A moment hierarchy for spins 3/2 on a deltoidal hexecontahedron

All 62 sites have spin s = 3/2. H = Σ J Sᵢ·Sⱼ over 120 bonds:
J = 1 on the path 1–2–…–61, 1–24, 1–40, 2–23, 2–41, 3–20, 4–19, 4–41, 5–42, 6–19, 6–43, 7–16, 8–15, 8–43, 9–44, 10–15, 10–57, 11–58, 12–15, 12–61, 13–30, 14–17, 14–29, 16–19, 18–21, 18–29, 20–23, 22–27, 22–29, 23–26, 24–39, 25–36, 26–35, 28–31, 28–35, 30–61, 32–35, 32–61, 33–60, 34–37, 34–62, 36–39, 38–51, 38–62, 39–50, 40–49, 41–48, 42–47, 43–46, 44–57, 45–54, 46–53, 48–53, 50–53, 52–55, 52–62, 54–57, 56–59, 56–62, 58–61, 60–62
It has 2.1×10³⁷ states and 120 site symmetries. Enclose its ground-state energy E₀.

Bounds are rounded outwards (lower ones down, upper ones up). Gaps and percentages come from the printed bounds.

Luttinger–Tisza. As a matrix, J + diag(μ) ⪰ 0 for μ = 3 on {1,3,5,7,9,11,13,17,21,25,27,31,33,37,45,47,49,51,55,59}, 4 on {2,4,6,8,10,12,14,16,18,20,22,24,26,28,30,32,34,36,38,40,42,44,46,48,50,52,54,56,58,60} and 5 on {15,19,23,29,35,39,41,43,53,57,61,62}. Then H + ½Σ μSᵢ² is a sum of squares, and E₀ ≥ −½Σ μ s(s+1) = −½(20×3×3.75 + 30×4×3.75 + 12×5×3.75) ≥ −450.00. With s² instead, unentangled states have ⟨H⟩ ≥ −270.00.

Or split H into solvable pieces and their symmetry images, and add up the minima. S(A) sums the spins on the sites A:
  S₂·S(1,3,23,41) ≥ −(3/2)×(6 + 1) = −10.5 [30 images]
So E₀ ≥ −30×10.5 = −315. Luttinger–Tisza's optimum would make S₂·S(1,3,23,41) ≈ −15.0, below its minimum.

Matrix-product states of spin 0 keeping 10, 30, 100 and 300 multiplets (470 s) certify E₀ ≤ −274.78, −283.25, −288.27 and −291.24. From below, minimize ⟨H⟩ over moments that obey ⟨O†O⟩ ≥ 0 for O in a growing span of operators, and two commutator conditions that any ground state meets. Quadratics are Sᵢ·Sⱼ, Sᵢ×Sⱼ and the symmetric traceless tensors SᵢᵃSⱼᵇ (also with i = j). Gaps are relative to the best trial energy, −291.24:
  the identity and the 62 spins, which is Luttinger–Tisza with the best μ (32 moments, <0.1 s): E₀ ≥ −450.00, gap 55%
  + quadratics on the 120 bonds (355 moments, 0.8 s): E₀ ≥ −305.70, gap 5.0%
  + quadratics on 360 pairs within distance 2 (1937 moments, 15 s): E₀ ≥ −302.78, gap 4.0%
  + ⟨[H, Sᵢ·Sⱼ×Sₖ]⟩ = 0 on connected sites (1937 moments, 15 s): no gain at this precision
  + ⟨[O†, [H, O]]⟩ ≥ 0 on bonds (1937 moments, 15 s): no gain at this precision
So −4.884 ≤ E₀/62 ≤ −4.697. Entanglement gains at least −270 + 291.24 = 21.24, and the enclosure's width, 11.54, is 54% of that.

The quadratics gain 147.22 in reaching −302.78. That bound falls to −316.65 (9% of the gain lost) without Sᵢ·Sⱼ, falls to −387.49 (58% of the gain lost) without Sᵢ×Sⱼ and barely changes without the tensors.

Uncertified mean ⟨Sᵢ·Sⱼ⟩ in the last relaxation (trial state in brackets), for 660 of the 1891 pairs:
  distance 1: −2.60 (−2.47) on 60 pairs like 1–2, −2.44 (−2.38) on 60 pairs like 2–23
  distance 2: 2.07 (1.95) on 30 pairs like 1–3, 2.12 (2.02) on 60 pairs like 1–23, 2.10 (2.09) on 60 pairs like 2–4, 1.98 (1.95) on 60 pairs like 2–22, 2.01 (1.91) on 30 pairs like 15–19
  distance 3: −2.02 (−1.87) on 120 pairs like 1–4
  distance 4: 1.96 (1.64) on 60 pairs like 1–5
  distance 5: −1.94 (−1.64) on 120 pairs like 1–6
The pieces' gap of 8.2% arises as the trial state's unrounded correlations give S₂·S(1,3,23,41) ≈ −9.71 against −10.5.

With ⟨H⟩ at most the trial energy, quadratics and commutators certify that in any ground state ⟨Sᵢ·Sⱼ⟩, averaged over the 60 pairs like 2–23, is in [−2.5, −2.19], out of [−3.75, 2.25]. Likewise S(S+1) ≤ 244.2, so the total spin is at most 15. As no loop is frustrated, Lieb–Mattis does better, and gives exactly 3.